Bounding H² instead of H: the Majorana–Hubbard model on a tree of six sites

The γᵢ are Hermitian, with γᵢγⱼ + γⱼγᵢ = 2δᵢⱼ, and act on 8 states, of both fermion parities. A string is a Hermitian product such as iγ₁γ₂, and squares to 1. Enclose the lowest eigenvalue E₀ of
  (a) H = 2iγ₁γ₂ − iγ₂γ₃ + iγ₃γ₄ − iγ₄γ₅ − iγ₄γ₆ − γ₁γ₂γ₃γ₄ + 3γ₂γ₃γ₄γ₅ + 3γ₂γ₃γ₄γ₆
  (b) H = iγ₁γ₂ + 3iγ₂γ₃ + 3iγ₃γ₄ + iγ₄γ₅ + iγ₄γ₆ + 3γ₂γ₃γ₄γ₆

Bounds are rounded outwards (lower ones down, upper ones up). Percentages come from the rounded numbers as printed.

(a) A sum Σ aP of mutually anticommuting strings squares to Σ a², so it is at least −√(Σ a²). Splitting the terms into such groups,
  2iγ₁γ₂ + 3γ₂γ₃γ₄γ₅ + 3γ₂γ₃γ₄γ₆ ≥ −√(4 + 9 + 9) = −√22
  −iγ₂γ₃ + iγ₃γ₄ ≥ −√(1 + 1) = −√2
  −γ₁γ₂γ₃γ₄ − iγ₄γ₅ − iγ₄γ₆ ≥ −√(1 + 1 + 1) = −√3
and E₀ ≥ −√2 − √3 − √22 ≥ −7.8367.

In H², only commuting pairs leave cross terms:
  2(2iγ₁γ₂)(iγ₃γ₄) = −4γ₁γ₂γ₃γ₄
  2(2iγ₁γ₂)(−iγ₄γ₅) = 4γ₁γ₂γ₄γ₅
  2(2iγ₁γ₂)(−iγ₄γ₆) = 4γ₁γ₂γ₄γ₆
  2(2iγ₁γ₂)(−γ₁γ₂γ₃γ₄) = 4iγ₃γ₄
  2(−iγ₂γ₃)(−iγ₄γ₅) = −2γ₂γ₃γ₄γ₅
  2(−iγ₂γ₃)(−iγ₄γ₆) = −2γ₂γ₃γ₄γ₆
  2(−iγ₂γ₃)(−γ₁γ₂γ₃γ₄) = −2iγ₁γ₄
  2(−iγ₂γ₃)(3γ₂γ₃γ₄γ₅) = 6iγ₄γ₅
  2(−iγ₂γ₃)(3γ₂γ₃γ₄γ₆) = 6iγ₄γ₆
  2(iγ₃γ₄)(−γ₁γ₂γ₃γ₄) = 2iγ₁γ₂
  2(iγ₃γ₄)(3γ₂γ₃γ₄γ₅) = −6iγ₂γ₅
  2(iγ₃γ₄)(3γ₂γ₃γ₄γ₆) = −6iγ₂γ₆
  2(−iγ₄γ₅)(3γ₂γ₃γ₄γ₅) = 6iγ₂γ₃
  2(−iγ₄γ₆)(3γ₂γ₃γ₄γ₆) = 6iγ₂γ₃
So H² = 27 − 4γ₁γ₂γ₃γ₄ + 4γ₁γ₂γ₄γ₅ + 4γ₁γ₂γ₄γ₆ + 4iγ₃γ₄ − 2γ₂γ₃γ₄γ₅ − 2γ₂γ₃γ₄γ₆ − 2iγ₁γ₄ + 6iγ₄γ₅ + 6iγ₄γ₆ + 2iγ₁γ₂ − 6iγ₂γ₅ − 6iγ₂γ₆ + 12iγ₂γ₃. Shifting H cancels γ₁γ₂γ₃γ₄ and iγ₃γ₄: (H − 2)² = 31 + 4γ₁γ₂γ₄γ₅ + 4γ₁γ₂γ₄γ₆ − 6iγ₁γ₂ − 14γ₂γ₃γ₄γ₅ − 14γ₂γ₃γ₄γ₆ − 2iγ₁γ₄ + 10iγ₄γ₅ + 10iγ₄γ₆ + 16iγ₂γ₃ − 6iγ₂γ₅ − 6iγ₂γ₆.

Grouping again,
  −6iγ₁γ₂ − 2iγ₁γ₄ − 14γ₂γ₃γ₄γ₅ − 14γ₂γ₃γ₄γ₆ ≤ √(36 + 4 + 196 + 196) = 12√3
  16iγ₂γ₃ − 6iγ₂γ₅ − 6iγ₂γ₆ ≤ √(256 + 36 + 36) = 2√82
  10iγ₄γ₅ + 10iγ₄γ₆ ≤ √(100 + 100) = 10√2
  4γ₁γ₂γ₄γ₅ + 4γ₁γ₂γ₄γ₆ ≤ √(16 + 16) = 4√2
Thus (H − 2)² ≤ 31 + 14√2 + 12√3 + 2√82 and E₀ ≥ −7.4708.

For an upper bound, start from the uniform mixture with iγ₂γ₃ = iγ₄γ₅ = 1. With c = cos θ and s = sin θ, U = exp(iθG/2) has U†PU = cP + i·sPG if P anticommutes with G. Apply U in turn for
  G = iγ₅γ₆, c₁ = 21/29, s₁ = 20/29
  G = iγ₁γ₃, c₂ = 12/13, s₂ = −5/13
  G = iγ₂γ₄, c₃ = 24/25, s₃ = 7/25
Only products of the fixed strings have nonzero means in the starting state, so ⟨iγ₁γ₂⟩ = s₂c₃ = −24/65, ⟨iγ₂γ₃⟩ = c₂c₃ = 288/325, ⟨iγ₃γ₄⟩ = −c₂s₃ = −84/325, ⟨iγ₄γ₅⟩ = c₁c₃ = 504/725, ⟨iγ₄γ₆⟩ = s₁c₃ = 96/145, ⟨γ₁γ₂γ₃γ₄⟩ = 0, ⟨γ₂γ₃γ₄γ₅⟩ = −c₁c₂ = −252/377, ⟨γ₂γ₃γ₄γ₆⟩ = −s₁c₂ = −240/377. This gives ⟨H⟩ = 2·(−24/65) − 288/325 − 84/325 − 504/725 − 96/145 + 3·(−252/377) + 3·(−240/377) ≤ −7.1554.

Hence −7.4708 ≤ E₀ ≤ −7.1554, a gap of 4.4% of the trial energy's depth below the spectrum's mean (at 0). Numerically (uncertified) E₀ ≈ −7.1725, so the lower bound has 95% of the slack.

(b) Grouping the terms,
  iγ₁γ₂ + 3γ₂γ₃γ₄γ₆ ≥ −√(1 + 9) = −√10
  3iγ₂γ₃ + 3iγ₃γ₄ ≥ −√(9 + 9) = −3√2
  iγ₄γ₅ + iγ₄γ₆ ≥ −√(1 + 1) = −√2
and E₀ ≥ −4√2 − √10 ≥ −8.8192.

The cross terms are
  2(iγ₁γ₂)(3iγ₃γ₄) = −6γ₁γ₂γ₃γ₄
  2(iγ₁γ₂)(iγ₄γ₅) = −2γ₁γ₂γ₄γ₅
  2(iγ₁γ₂)(iγ₄γ₆) = −2γ₁γ₂γ₄γ₆
  2(3iγ₂γ₃)(iγ₄γ₅) = −6γ₂γ₃γ₄γ₅
  2(3iγ₂γ₃)(iγ₄γ₆) = −6γ₂γ₃γ₄γ₆
  2(3iγ₂γ₃)(3γ₂γ₃γ₄γ₆) = −18iγ₄γ₆
  2(3iγ₃γ₄)(3γ₂γ₃γ₄γ₆) = −18iγ₂γ₆
  2(iγ₄γ₆)(3γ₂γ₃γ₄γ₆) = −6iγ₂γ₃
So H² = 30 − 6γ₁γ₂γ₃γ₄ − 2γ₁γ₂γ₄γ₅ − 2γ₁γ₂γ₄γ₆ − 6γ₂γ₃γ₄γ₅ − 6γ₂γ₃γ₄γ₆ − 18iγ₄γ₆ − 18iγ₂γ₆ − 6iγ₂γ₃.

Grouping again,
  −6γ₁γ₂γ₃γ₄ − 2γ₁γ₂γ₄γ₅ − 6γ₂γ₃γ₄γ₅ − 18iγ₂γ₆ − 18iγ₄γ₆ ≤ √(36 + 4 + 36 + 324 + 324) = 2√181
  −2γ₁γ₂γ₄γ₆ − 6γ₂γ₃γ₄γ₆ ≤ √(4 + 36) = 2√10
  −6iγ₂γ₃ ≤ 6
Thus H² ≤ 36 + 2√10 + 2√181 and E₀ ≥ −8.3206.

For an upper bound, start from the uniform mixture with iγ₂γ₃ = iγ₄γ₆ = −1. Apply U in turn for
  G = iγ₂γ₄, c₁ = 4/5, s₁ = −3/5
  G = γ₁γ₃γ₄γ₆, c₂ = 40/41, s₂ = 9/41
  G = γ₂γ₃γ₅γ₆, c₃ = 40/41, s₃ = −9/41
Then ⟨iγ₁γ₂⟩ = −s₂c₃ = −360/1681, ⟨iγ₂γ₃⟩ = −c₁c₂ = −32/41, ⟨iγ₃γ₄⟩ = s₁c₃ = −24/41, ⟨iγ₄γ₅⟩ = c₂s₃ = −360/1681, ⟨iγ₄γ₆⟩ = −c₁c₃ = −32/41, ⟨γ₂γ₃γ₄γ₆⟩ = −c₂c₃ = −1600/1681. This gives ⟨H⟩ = −360/1681 + 3·(−32/41) + 3·(−24/41) − 360/1681 − 32/41 + 3·(−1600/1681) ≤ −8.1618.

Hence −8.3206 ≤ E₀ ≤ −8.1618, a gap of 1.9% of the trial energy's depth below the spectrum's mean (at 0). Numerically E₀ ≈ −8.2031, so the lower bound has 74% of the slack.